Ground-state conditions on ⟨X⟩ for the transverse-field Ising ferromagnet on the bilayer square lattice, J = (−1, −1), h = 2

Spins 1/2 with Pauli matrices X, Y, Z sit on the infinite bilayer square lattice. Its 2D cell has two sites (A1, A2), and A1(1,0) is A1 shifted by (1,0) cells. Each cell's five bonds form two symmetry classes:
class 1, J₁ = −1: A1–A1(1,0), A1–A1(0,1), A2–A2(1,0), A2–A2(0,1) (in a layer, making separate nets)
class 2, J₂ = −1: A1–A2 (rungs, making dimers)
H = Σ J ZᵢZⱼ − h Σ Xᵢ counts each bond once, with h = 2. Bound x, the mean of ⟨X⟩ over the sites, from both sides, for every periodic state that has the least energy per site, e.

Bounds and ranges are rounded outwards (lower ends down, upper ends up). Widths and percentages come from the printed numbers.

Let z₁, z₂ be the means of ⟨ZZ⟩ over each class and x that of ⟨X⟩ over the sites. Then e = −2z₁ − 0.5 z₂ − 2x. A ground state is stationary, ⟨[H, O]⟩ = 0 for any local O. It is also stable, ⟨P†[H, P]⟩ ≥ 0, as no local operator P can lower its energy (Bratteli–Kishimoto–Robinson). Both conditions are linear in the state, so they survive averaging over symmetries.

Call A1 site 0 and its neighbours A1(1,0), A1(−1,0), A1(0,1), A1(0,−1), A2 sites 1 to 5. Then
  [H, Z₀]/2i = 2Y₀
  [H, Y₀]/2i = −2Z₀ + X₀Z₁ + X₀Z₂ + X₀Z₃ + X₀Z₄ + X₀Z₅
For P = aZ₀ + ibY₀, stability reads a²(2x) + 2ab(2) + b²(2x + 4z₁ + z₂) ≥ 0 for all real a and b. So x > 0 and, since |⟨ZZ⟩| ≤ 1, the determinant gives 2x² + 5x ≥ 2. That alone proves x ≥ 0.350.
Stationarity of Y₀Z₁, with equivalent strings merged, is
  x + 2⟨Y₀Y₁⟩ − 2z₁ + ⟨X₀Z₁Z₂⟩ + 2⟨X₀Z₁Z₃⟩ + ⟨X₀Z₁Z₅⟩ = 0.

Any state bounds e from above. These repeat a unit along the given cell vectors, perhaps with commuting or disjoint gates on top, so that interval arithmetic can evaluate them on the infinite lattice.
optimized unit | repeated by | e ≤
two unentangled spins | (1,0) (0,1) | −2.9 + 10⁻⁶
two spins with 5 commuting gates exp(−iθSᶻSᶻ), one a bond, in local axes | (1,0) (0,1) | −2.9031
one 16-site cluster | (2,−2) (1,3) | −2.9028
one 16-site cluster joined by four 4-site gates | (2,2) (2,−2) | −2.9041

The matrix ⟨P†Q⟩ over any list of operators is positive semidefinite in every state. A ground state averaged over symmetries keeps its energy, so entries can be equated under translations and 16 point operations, and many vanish or coincide by spin symmetries and time reversal. Optimizing over the remaining entries, or moments, is a semidefinite program, whose dual certificate is verified in interval arithmetic. The list is centred on A1, with 1 included, and reach is the sum of an operator's sites' distances from the centre, in bonds. This positivity uses X, Y, Z to reach 3 (114); H's own bond strings to reach 5 (65); other Pauli strings on bonds to reach 1 (40); products of spins two steps apart to reach 2 (198). Stability uses X, Y, Z to reach 2 (54); bond strings to reach 1 (45). The equations come from those short products O of two listed operators whose commutator needs no new moment. Each row minimizes and maximizes x, and also e where no trial energy is assumed.
row | constraints | moments | equations | x | width, of the possible 2 | e | seconds for x
1 | positivity, and e at most the unentangled state's | 1224 | 0 | 0.357 to 0.470 | 5.7% | ≥ −2.9071 | 7
2 | positivity, and e at most the best trial state's | 1224 | 0 | 0.377 to 0.450 | 3.7% | ≥ −2.9071 | 6
3 | positivity and stationarity, with no trial state | 1224 | 21 | −0.874 to 0.874 | 87% | −2.9067 to 2.9067 | 6
4 | row 3, and stability for P on one site | 1224 | 21 | 0.399 to 0.874 | 24% | −2.9067 to −2.0235 | 7
5 | row 3, and stability for sums of one-site operators | 1236 | 26 | 0.401 to 0.844 | 22% | −2.9067 to −2.1640 | 7
6 | row 5, with bond strings in those sums | 1392 | 68 | 0.408 to 0.835 | 21% | −2.9065 to −2.2858 | 11
7 | row 6 without stationarity | 1392 | 0 | 0.407 to 0.851 | 22% | −2.9069 to −2.2631 | 9
8 | row 6, and e at most the best trial state's | 1392 | 68 | 0.408 to 0.418 | 0.50% | ≥ −2.9065 | 10
9 | row 8 with longer lists | 3239 | 269 | 0.408 to 0.415 | 0.35% | ≥ −2.9051 | 98

Row 9 takes three-spin products to reach 2 (270) for positivity and X, Y, Z to reach 4 (198) for stability. The trial energy alone (row 2) leaves a window of 0.073, stability and stationarity alone (row 6) leave 0.427, and together (row 8) they leave 0.01. With no wavefunction at all, the conditions prove e ≤ −2.2858, which is weaker than even the unentangled state.

The rows' certificates aren't printed. Row 9 gives the best lower bound on e, and a trial state the best upper one. So −2.9051 ≤ e ≤ −2.9041. Quantum Monte Carlo on 968 sites at temperature 1/10 gives an uncertified −2.9045 ± 0.0004.
The result is 0.408 ≤ x ≤ 0.415, from row 9. The unentangled state has 0.400, which is ruled out, and the best trial state has 0.408. Row 8 also bounds other symmetry-averaged means:
mean | proved range
z₁ | 0.827 to 0.836
z₂ | 0.824 to 0.836
ZZ on A1–A1(1,1) (2 steps apart) | 0.821 to 0.832
ZZ on A1–A2(1,0) (2 steps apart) | 0.820 to 0.832
ZZ on A1–A2(1,1) (3 steps apart) | 0.819 to 0.833
ZZ on A1–A1(2,1) (3 steps apart) | 0.819 to 0.833

At other fields, row 6 needs no trial state to give:
h | x | e | width of e's range, relative to its lower end
0.5 | 0.100 to 0.651 | −2.5251 to −0.8490 | 66%
1 | 0.200 to 0.720 | −2.6004 to −1.3549 | 48%
1.5 | 0.303 to 0.782 | −2.7270 to −1.8245 | 33%
2.5 | 0.516 to 0.877 | −3.1410 to −2.7486 | 12%
3 | 0.628 to 0.910 | −3.4329 to −3.2153 | 6.3%
4 | 0.855 to 0.951 | −4.1977 to −4.1646 | 0.79%